Pairing of 33 active electrons in Hückel levels of a truncated icosahedron: quasi-spin bounds

Above a frozen core, the model keeps six levels (g_g+h_g, h_u, t_1u, t_1g, h_g, t_2u) at ε = 0, 0.38, 1.14, 1.38, 2.3, 2.44 (in model units), with room for 9, 5, 3, 3, 5, 3 time-reversed pairs. Of the 33 electrons, one in h_u stays unpaired (seniority 1), and its fixed energy 0.38 is left out. With p_j pairs in level j, and S₊ = Σ S_j₊ creating a pair in any state,
H = 0.76 p₂ + 2.28 p₃ + 2.76 p₄ + 4.6 p₅ + 4.88 p₆ − G S₊S₋, G = 0.15.
Bound the lowest energy E in this sector.

Bounds are rounded outwards (lower ones down, upper ones up), and the terms that go into them to the safe side. Gaps come from the printed numbers, unless stated otherwise.

Blocking leaves Ω = 9, 4, 3, 3, 5, 3 places for 16 pairs. The levels are quasi-spins 9/2, 2, 3/2, 3/2, 5/2, 3/2, with S_j₊S_j₋ = p_j(Ω_j − p_j + 1). The Fermi sea p = (9, 4, 3, 0, 0, 0) gives E ≤ 9.88 − 0.15·(9·1 + 4·1 + 3·1) = 7.48. The total quasi-spin is ≤ 27/2, so its Casimir gives S₊S₋ ≤ 16·12 = 192 and E ≥ 9.88 − 0.15·192 = −18.92. The state φ that attains 192 fills each level to 16/27, and has energy (16/27)·55.8 − 28.8 ≤ 4.27.

Schur complement. The state φ draws 16 of 27 places without replacement, so its energy variance is (16·11/26)·[218.0016/27 − (55.8/27)²] ≤ 25.744. Orthogonal to φ the quasi-spin is ≤ 25/2, so S₊S₋ ≤ 15·11 and H ≥ 9.88 − 0.15·165 = −14.87. With φ's energy rounded down, the lower root of (4.266 − E)(−14.87 − E) = 25.744 gives E ≥ −16.14.

Cauchy–Schwarz. Here the hole ordering S₊S₋ = S₋S₊ + 5 does better. With weights w = 0.26, 0.14, 0.12, 0.14, 0.2, 0.14 of sum 1, S₋S₊ ≤ Σ S_j₋S_j₊/w_j, so H ≥ Σ f_j(p_j) − 0.75 with convex f_j:
f₁ = −(0.15/0.26)(p + 1)(9 − p), increments −4.04, −2.88, −1.73, −0.58, …, 5.19
f₂ = 0.76 p − (0.15/0.14)(p + 1)(4 − p), increments −1.38, 0.76, 2.90, 5.05
f₃ = 2.28 p − (0.15/0.12)(p + 1)(3 − p), increments 1.03, 3.53, 6.03
f₄ = 2.76 p − (0.15/0.14)(p + 1)(3 − p), increments 1.69, 3.83, 5.97
f₅ = 4.6 p − (0.15/0.2)(p + 1)(5 − p), increments 2.35, 3.85, 5.35, 6.85, 8.35
f₆ = 4.88 p − (0.15/0.14)(p + 1)(3 − p), increments 3.81, 5.95, 8.09
The 16 smallest increments end at 3.83 (next: 3.85) and give p = (7, 3, 2, 2, 1, 1), so E ≥ −9.231 − 2.006 + 0.81 + 2.305 − 1.4 + 0.594 − 0.75 ≥ −9.68.

Barta. No off-diagonal element of H is positive, so E is at least the least local energy Hψ/ψ of any ψ > 0. With the amplitude Π x_j^p_j on each placement of the 16 pairs, Hψ/ψ = Σ 2ε_j p_j − G[16 + (Σ p_j/x_j)(Σ (Ω_j − p_j) x_j)]. For x = 1, 0.89, 0.69, 0.58, 0.35, 0.35, the five lowest of the 1,522 fillings p and the highest are
(9, 4, 0, 3, 0, 0): 11.32 − 0.15·(16 + 18.667·4.87) ≥ −4.72
(9, 4, 1, 2, 0, 0): 10.84 − 0.15·(16 + 18.392·4.76) ≥ −4.70
(9, 4, 2, 1, 0, 0): 10.36 − 0.15·(16 + 18.118·4.65) ≥ −4.68
(9, 4, 3, 0, 0, 0): 9.88 − 0.15·(16 + 17.843·4.54) ≥ −4.68
(9, 4, 0, 2, 1, 0): 13.16 − 0.15·(16 + 19.8·5.1) ≥ −4.39
(3, 4, 3, 3, 0, 3): 32.8 − 0.15·(16 + 25.587·7.75) ≥ 0.65
So E ≥ −4.72.

Two-level pieces. Write H as a sum of five pieces, each with one step of the spectrum and a share of G, so that E is at least the sum of their minima. With q pairs above level k, a piece is tridiagonal in q, for two quasi-spins that Perron–Frobenius makes maximal.
k | piece | quasi-spins | q | lowest ≥
1 | 0.76 q − 0.0195 S₊S₋ | 9/2, 9 | 7 to 16 | 3.018
2 | 1.52 q − 0.0525 S₊S₋ | 13/2, 7 | 3 to 14 | −0.157
3 | 0.48 q − 0.018 S₊S₋ | 8, 11/2 | 0 to 11 | −1.124
4 | 1.84 q − 0.0585 S₊S₋ | 19/2, 4 | 0 to 8 | −5.629
5 | 0.28 q − 0.0015 S₊S₋ | 12, 3/2 | 0 to 3 | −0.220
Piece 5 has diagonal (−0.216, 0.0505, 0.323, 0.6015) and off-diagonal −0.0015·(√432, √600, √462). Shifted by 0.220, its pivots are 0.00400, 0.0275, 0.494, 0.82 > 0.
Summing all five, E ≥ −4.12.

The projected BCS state (S₁₊ + 0.84 S₂₊ + 0.57 S₃₊ + 0.49 S₄₊ + 0.3 S₅₊ + 0.28 S₆₊)¹⁶|blocked⟩/16! has a squared norm of about 15.8, the t¹⁶ coefficient of (1 + t)⁹ (1 + 0.7056 t)⁴ (1 + 0.3249 t)³ (1 + 0.2401 t)³ (1 + 0.09 t)⁵ (1 + 0.0784 t)³. It has ⟨p⟩ ≈ 7.44, 3.08, 1.79, 1.56, 1.39, 0.750 and, from unrounded values, Σ 2ε_j⟨p_j⟩ ≤ 20.7654 and ⟨S₊S₋⟩ ≥ 152.1306, so E ≤ 20.7654 − 0.15·152.1306 ≤ −2.054. Barta's least and greatest local energies Hψ/ψ for a converged ψ > 0 (1,522 components, 60 ms) give −2.068 ≤ E ≤ −2.067, with ⟨p⟩ ≈ 7.45, 3.09, 1.78, 1.57, 1.37, 0.739. That upper bound is a gain of 9.547 on the sea, of which this projected state misses 0.14%.

The column G = 0.15 gives the gap from each lower bound above to −2.067, as a share of that gain. The other two use their own gains, and retuned, unrounded bounds.
method | G = 0.0375 | G = 0.15 | G = 0.6 | time
Casimir | 3337% | 177% | 26% | <1 ms
Schur | 3385% | 147% | 9.6% | <1 ms
Cauchy–Schwarz | 856% | 80% | 36% | 90 ms
Barta | 403% | 28% | 1.0% | 40 ms
two-level pieces | 586% | 22% | 0.70% | 0.2 s